Sharing the kinetic energy among the terms of the potential 10√r + r³ in four dimensions

In the continuum in four dimensions, H = −∇² + V(r) (ħ = 1, mass ½), with V(r) = 10√r + r³. Bound the lowest level E for ℓ = 0, ℓ = 2 and ℓ = 4 by splitting H into two one-term problems. Errors, in brackets, are relative to the kinetic energy.

Bounds are rounded outwards (lower ones down, upper ones up), and the scaled levels ε are rounded down. Errors come from the printed numbers.

Give each term a share x of T = −∇². The lowest level of a sum is at least the sum of the lowest levels, which by scaling are 10^(4/5) x^(1/5) ε for 10√r and x^(3/5) ε for r³. Each ε is the level for coefficients of unit size. It depends on λ, where the centrifugal term is (λ² − ¼)/r². Validated node counts bound ε from below. The best shares make ⟨T⟩ equal in the pieces' own ground states. Next, λ²/r² can have its own shares y, so that a piece's kinetic part is proportional to x(−d²/dr² − 1/(4r²)) + yλ²/r², and its own λ is λ√(y/x). The best y make the pieces agree on ⟨1/r²⟩ too. Moments are uncertified, as is a piece's slack, which is its energy in the true state minus its lowest level. Errors are measured from the middle of the true level's interval.

For ℓ = 0, λ = 1, and the true level has 14.69304 < E < 14.69305, ⟨T⟩ ≈ 4.09 and ⟨1/r²⟩ ≈ 2.12. With ε = 2.08626 and 4.78991, equal shares give 11.4594 + 3.1602, or E ≥ 14.619 (1.8%), and ⟨T⟩ ≈ 4.58 and 3.79. Shares 0.58 and 0.42 give 11.80467 + 2.84628, or E ≥ 14.650 (1.1%), with ⟨T⟩ ≈ 4.07 and 4.07, and ⟨1/r²⟩ ≈ 2.25 and 1.94. With both kinds of share:
term | x | y | own λ | ε | level | ⟨1/r²⟩ | share of slack
10√r | 0.5 | 0.649 | 1.1393 | 2.14915 | 11.8049 | 2.13 | 54%
r³ | 0.5 | 0.351 | 0.83785 | 4.34817 | 2.8687 | 2.13 | 46%
This sums to E ≥ 14.673 (0.49%), so y removes 53% of the error. The radial function exp(−½(r/b)²) has ⟨H⟩ ≈ 2/b² + 11.33003√b + 3.32335b³. At b = 0.7 that is 4.08163 + 9.47938 + 1.13991, so E ≤ 14.7010 (0.19%). The radial function exp(−½(r/b)^1.9) has ⟨H⟩ ≈ 1.807005/b² + 11.60092√b + 3.90275b³. At b = 0.665 that is 4.08617 + 9.46026 + 1.14772, so E ≤ 14.6942 (0.028%).

For ℓ = 2, λ = 3, and the true level has 22.688102 < E < 22.688103, ⟨T⟩ ≈ 7.76 and ⟨1/r²⟩ ≈ 0.648. With ε = 2.81186 and 10.6924, equal shares give 15.445 + 7.054, or E ≥ 22.49 (2.6%), and ⟨T⟩ ≈ 6.18 and 8.47. Shares 0.377 and 0.623 give 14.5969 + 8.0495, or E ≥ 22.646 (0.54%), with ⟨T⟩ ≈ 7.74 and 7.75, and ⟨1/r²⟩ ≈ 0.679 and 0.629. With both kinds of share:
term | x | y | own λ | ε | level | ⟨1/r²⟩
10√r | 0.27 | 0.412 | 3.7059 | 3.01026 | 14.61762 | 0.649
r³ | 0.73 | 0.588 | 2.6925 | 9.73842 | 8.06273 | 0.648
This sums to E ≥ 22.6803 (0.10%), so y removes 81% of the error. The radial function r² exp(−½(r/b)²) has ⟨H⟩ ≈ 4/b² + 13.808475√b + 8.723796b³. At b = 0.718 that is 7.759096 + 11.700595 + 3.229080, so E ≤ 22.68878 (0.0087%).

For ℓ = 4, λ = 5, and the true level has 30.46005 < E < 30.46006, ⟨T⟩ ≈ 11.8 and ⟨1/r²⟩ ≈ 0.390. With ε = 3.33036 and 17.2122, equal shares give 18.293 + 11.356, or E ≥ 29.64 (6.9%), and ⟨T⟩ ≈ 7.32 and 13.6. Shares 0.276 and 0.724 give 16.2433 + 14.1801, or E ≥ 30.423 (0.31%), with ⟨T⟩ ≈ 11.8 and 11.8, and ⟨1/r²⟩ ≈ 0.406 and 0.385. With both kinds of share:
term | x | y | own λ | ε | level | ⟨1/r²⟩
10√r | 0.18 | 0.297 | 6.4226 | 3.63601 | 16.28094 | 0.390
r³ | 0.82 | 0.703 | 4.6296 | 15.9675 | 14.17507 | 0.390
This sums to E ≥ 30.4560 (0.034%), so y removes 89% of the error. The radial function r⁴ exp(−½(r/b)^2.1) has ⟨H⟩ ≈ 6.8742/b² + 14.90174√b + 12.68964b³. At b = 0.764 that is 11.77702 + 13.02518 + 5.65887, so E ≤ 30.4611 (0.0089%).